A spin-6 Bose gas with collision energies 4, 0, 6, 0, 4, 0, 5: bounds for all particle numbers

N bosons of spin f = 6 share one spatial mode, so each has 13 states. With n_F the number of pairs of total spin F = 0, 2, 4, 6, 8, 10, 12,
H = 4 n₀ + 6 n₄ + 4 n₈ + 5 n₁₂.
Bound the ground-state energy E_N for every N, and the energy per pair e = lim 2E_N/N².

Bounds are rounded outwards (lower ones down, upper ones up), and the certificate's constant and x_F terms down. Pair fractions are rounded to sum to 1.

The energy per pair is linear in the fractions x_F of pairs with each F, and any condensate bounds it from above. In one Zeeman state the x_F are squared Clebsch–Gordan coefficients, and the energies are about 5 for |6⟩, 2.609 for |5⟩, 3.403 for |4⟩, 2.520 for |3⟩, 3.458 for |2⟩, 2.820 for |1⟩ and 3.024 for |0⟩. The lowest has x = (0, 0, 0, 84/323, 24/133, 1485/7429, 1100/3059). Among all superpositions of two Zeeman states, the following have the two lowest interior minima. The state √p |5⟩ + √(1 − p) |0⟩ has at most (60/23) p² + 3.0236 (1 − p)² + (280/437) p(1 − p), which is at most 1.560 at p = 0.542. The state √p |3⟩ + √(1 − p) |−3⟩ has at most (7708/3059) p² + (7708/3059) (1 − p)² + 2.7688 p(1 − p), which is at most 1.953 at p = 1/2. Varying all 13 amplitudes gives e ≤ 1.171, with x ≈ (0.0769, 0, 0, 0.3746, 0, 0.3760, 0.1725).

For k = 1, …, 12, the rank-k multipole's square, N + 2 Σ R_k(F) n_F with the 6j symbol R_k(F) = 13{6 6 F; 6 6 k}, isn't negative. So G_k = Σ R_k(F) x_F ≥ −1/(N − 1), which tends to 0. Minimizing over the x_F under such conditions bounds e from below. Start from e ≥ 0 at x₂ = 1, and each time impose the violated one that gains most. Only the closest runners-up are named, and bounds come from the unrounded minima.
1. G₁ = (−42 x₀ − 39 x₂ − 32 x₄ − 21 x₆ − 6 x₈ + 13 x₁₀ + 36 x₁₂)/42 is −13/14 there. Imposing G₁ ≥ 0 gains nothing, but moves the minimum to x₆ = 13/34 and x₁₀ = 21/34.
2. G₃ = (−308 x₀ − 184 x₂ + 19 x₄ + 140 x₆ + 58 x₈ − 132 x₁₀ + 121 x₁₂)/308 is −1/11 there. Imposing G₃ ≥ 0 gives e ≥ 0.320, at x₆ = 275/646, x₁₀ = 399/782 and x₁₂ = 28/437. In its place, G₂ (which was −0.27) would give 0.234, G₄ (which was −0.12) would give no gain and G₈ (which was −0.050) would give no gain.
3. G₄ = (47124 x₀ + 17136 x₂ − 17297 x₄ − 12600 x₆ + 16542 x₈ − 1584 x₁₀ + 9801 x₁₂)/47124 is −2/17 there. Imposing G₄ ≥ 0 gives e ≥ 1.066, at x₂ ≈ 0.139, x₆ ≈ 0.314, x₁₀ ≈ 0.334 and x₁₂ ≈ 0.213. In its place, G₂ (which was −0.20) would give 0.848.
4. G₈ = (49742 x₀ − 23902 x₂ + 17461 x₄ − 16485 x₆ + 18657 x₈ + 6193 x₁₀ + 121 x₁₂)/49742 is −0.129 there. Imposing G₈ ≥ 0 gives e ≥ 1.124, at x₂ ≈ 0.038, x₆ ≈ 0.291, x₈ ≈ 0.169, x₁₀ ≈ 0.412 and x₁₂ ≈ 0.090.
5. G₂ = (770 x₀ + 609 x₂ + 280 x₄ − 105 x₆ − 370 x₈ − 275 x₁₀ + 484 x₁₂)/770 is −0.181 there. Imposing G₂ ≥ 0 gives e ≥ 1.170, at x₀ ≈ 0.077, x₆ ≈ 0.375, x₁₀ ≈ 0.376 and x₁₂ ≈ 0.172.
All 12 now hold. As Σ x_F = 1,
4 x₀ + 6 x₄ + 4 x₈ + 5 x₁₂ ≥ 1.1699 + 1.295 G₁ + 1.855 G₃ + 2.823 G₈ + 3.157 G₂ + 3.5633 x₄ + 3.1239 x₈,
so for every N, 1.1699 N(N − 1) − 9.13 N ≤ 2E_N ≤ 1.171 N(N − 1). This certificate is rounded. The unrounded one, which isn't printed, proves the stronger 1.170.

Before rounding, the two sides agree within 10⁻⁵, so no condensate beats the best one found by more than that, while the mean over all pair states is 251/91. Unrounded, the best condensate has, for k ≤ 8, G₁ ≈ 0, G₂ ≈ 0, G₃ ≈ 0, G₄ ≈ 0, G₅ ≈ 0, G₆ ≈ 0.37, G₇ ≈ 0, G₈ ≈ 0.

At finite N, the bounds on E_N are:
N | ≥ (same certificate) | ≥ (linear program at this N) | ≤ (diagonalization) | ≤ (condensate)
4 | −11.3 | 0.0 | 3.0 | 7.1
5 | −11.2 | 0.0 | 7.1 | 11.8
6 | −9.9 | 0.0 | 11.4 | 17.6
8 | −3.8 | 0.0 | 24.6 | 32.8
9 | 1.0 | 2.1 | 32.9 | 42.2